Temple and Schur bounds for Ni₆ as a closed ladder of 3 rungs with crossed diagonals

All 6 sites are Ni²⁺ (s = 1). H = Σ J Sᵢ·Sⱼ over 15 bonds (model values, cm⁻¹):
J = 12 on 1–5, 1–6, 2–4, 2–6, 3–4, 3–5
J = 4 on 1–2, 1–3, 1–4, 2–3, 2–5, 3–6, 4–5, 4–6
J = 3 on 5–6
Bound E(S), the lowest energy of total spin S, and find the ground state's spin.

Bounds are rounded outwards (lower ones down, upper ones up), and the squared elements w and the terms of Schur's sum are rounded up. Errors and differences come from the printed numbers.

With S(…) summing spins, H is H₀ = 3 S₅·S₆ + 12 S₁·S(5,6) + 4 S₂·S₃ + 12 S(2,3)·S₄ + 4 S(1,5,6)·S(2,3,4) plus V = 8 S₂·S₆ + 8 S₃·S₅. If S(5,6), S(1,5,6), S(2,3) and S(2,3,4) have spins a, b, c and d, H₀ has Kambe's levels ε = −4.5 a(a+1) + 4 b(b+1) − 4 c(c+1) + 4 d(d+1) + 2 S(S+1) − 38. Piece by piece,
  8 S₂·S₆ ≥ −8×1×(1 + 1) = −16
  8 S₃·S₅ ≥ −8×1×(1 + 1) = −16
So V ≥ −16 − 16 = −32.

By Weyl, a sector's nth level is at least its nth ε − 32; ρ is this bound for n = 2. Its first Kambe state has ⟨H⟩ = η ≥ E, where each bond of V adds J × projection factors × the dot product of the groups it joins. V's squared elements w to other states follow from 6j symbols, and only nonzero ones are listed. Temple gives E ≥ η − Σw/(ρ − η) if η < ρ. The Schur complement gives E ≥ L if L < ρ and Σ w/(ε − 32 − L) ≤ η − L.

S = 0, 15 multiplets: (a, b, c, d) = (2, 1, 2, 1) at ε = −73, (2, 1, 1, 1) at −57, (1, 0, 1, 0) at −55, (1, 1, 2, 1) at −55, …
  η = −73 + 8×(3/4)×(3/4)×(−2) + 8×(3/4)×(3/4)×(−2) = −91, and ρ = −89.
  To (1, 0, 1, 0) at −55: w = (8 + 8)²×25/108 < 59.26
  To (2, 2, 2, 2) at −41: w = (8 + 8)²×27/320 = 21.6
  To (1, 1, 1, 1) at −39: w = (8 + 8)²×25/576 < 11.12
  To (1, 2, 1, 2) at −7: w = (8 + 8)²×1/8640 < 0.02963
  Temple: E ≥ −91 − 92.00963/2 ≥ −137.01, worse than Weyl's −105.
  Schur: L = −97.79 works, as 59.26/10.79 + 21.6/24.79 + 11.12/26.79 + 0.02963/58.79 ≤ 5.493 + 0.872 + 0.416 + 0.001 = 6.782 ≤ 6.79.

S = 1, 36 multiplets: (a, b, c, d) = (2, 1, 2, 1) at ε = −69, (2, 1, 1, 0) at −61, (1, 0, 2, 1) at −59, (2, 1, 1, 1) at −53, …
  η = −69 + 8×(3/4)×(3/4)×(−1) + 8×(3/4)×(3/4)×(−1) = −78, and ρ = −93.
  To (2, 1, 2, 2) at −53: w = (8 + 8)²×27/256 = 27
  To (2, 2, 2, 1) at −53: w = (8 + 8)²×27/256 = 27
  To (1, 0, 1, 1) at −43: w = (8 + 8)²×25/432 < 14.82
  To (1, 1, 1, 0) at −43: w = (8 + 8)²×25/432 < 14.82
  To (2, 2, 2, 2) at −37: w = (8 + 8)²×81/1280 = 16.2
  To (1, 1, 1, 1) at −35: w = (8 + 8)²×25/2304 < 2.778
  To (1, 1, 1, 2) at −19: w = (8 + 8)²×5/6912 < 0.1852
  To (1, 2, 1, 1) at −19: w = (8 + 8)²×5/6912 < 0.1852
  To (1, 2, 1, 2) at −3: w = (8 + 8)²×1/11520 < 0.02223
  Temple fails, as η ≥ ρ.
  Schur: L = −93.01 works, as 27/8.01 + 27/8.01 + 14.82/18.01 + 14.82/18.01 + 16.2/24.01 + 2.778/26.01 + 0.1852/42.01 + 0.1852/42.01 + 0.02223/58.01 ≤ 3.371 + 3.371 + 0.823 + 0.823 + 0.675 + 0.107 + 0.005 + 0.005 + 0.001 = 9.181 ≤ 15.01. Only L < ρ stops L from rising, although V doesn't couple the first state to the second.

S = 2, 40 multiplets: (a, b, c, d) = (2, 1, 2, 1) at ε = −61, (2, 1, 1, 1) at −45, (2, 1, 2, 2) at −45, (2, 2, 2, 1) at −45, …
  η = −61 + 8×(3/4)×(3/4) + 8×(3/4)×(3/4) = −52, and ρ = −77.
  To (2, 1, 2, 2) at −45: w = (8 + 8)²×243/1280 = 48.6
  To (2, 2, 2, 1) at −45: w = (8 + 8)²×243/1280 = 48.6
  To (2, 2, 2, 2) at −29: w = (8 + 8)²×189/6400 = 7.56
  To (1, 1, 1, 1) at −27: w = (8 + 8)²×25/2304 < 2.778
  To (1, 0, 1, 2) at −19: w = (8 + 8)²×1/432 < 0.5926
  To (1, 2, 1, 0) at −19: w = (8 + 8)²×1/432 < 0.5926
  To (1, 1, 1, 2) at −11: w = (8 + 8)²×1/768 < 0.3334
  To (1, 2, 1, 1) at −11: w = (8 + 8)²×1/768 < 0.3334
  To (1, 2, 1, 2) at 5: w = (8 + 8)²×7/172800 < 0.01038
  Temple fails, as η ≥ ρ.
  Schur: L = −80.49 works, as 48.6/3.49 + 48.6/3.49 + 7.56/19.49 + 2.778/21.49 + 0.5926/29.49 + 0.5926/29.49 + 0.3334/37.49 + 0.3334/37.49 + 0.01038/53.49 ≤ 13.926 + 13.926 + 0.388 + 0.13 + 0.021 + 0.021 + 0.009 + 0.009 + 0.001 = 28.431 ≤ 28.49.

Diagonalization certifies −93.8120 ≤ E(0) ≤ −93.8119. Errors from that upper end, relative to η − E ≈ −91 + 93.8119 = 2.8119, with Schur and Ritz keeping the lowest Kambe states exactly:
  Weyl: ≥ −105 (398%)
  Temple: ≥ −137.01 (1536%)
  1 to 2 states: ≥ −97.79 (141%), ≤ −91 (100%)
  4 states: ≥ −94.68 (31%), ≤ −92.57 (44%)
  5 states: ≥ −94.50 (24%), ≤ −92.62 (42%)
  9 states: ≥ −93.871 (2.1%), ≤ −93.70 (4.0%)
  14 states: ≥ −93.8128 (0.032%), ≤ −93.8071 (0.17%)
Second-order perturbation theory, −91 − 59.26/18 − 21.6/32 − 11.12/34 − 0.02963/66 ≈ −95.29, is too low by 53% of η − E.

For other spins Weyl gives E(3) ≥ −65 from (2, 1, 2, 2), E(4) ≥ −33 from (2, 2, 2, 2), E(5) ≥ 11 from (2, 2, 2, 3), and no less for the rest. So S = 0 is lowest, by between −93.01 + 93.8119 = 0.8019 and −78 + 93.812 = 15.812 cm⁻¹.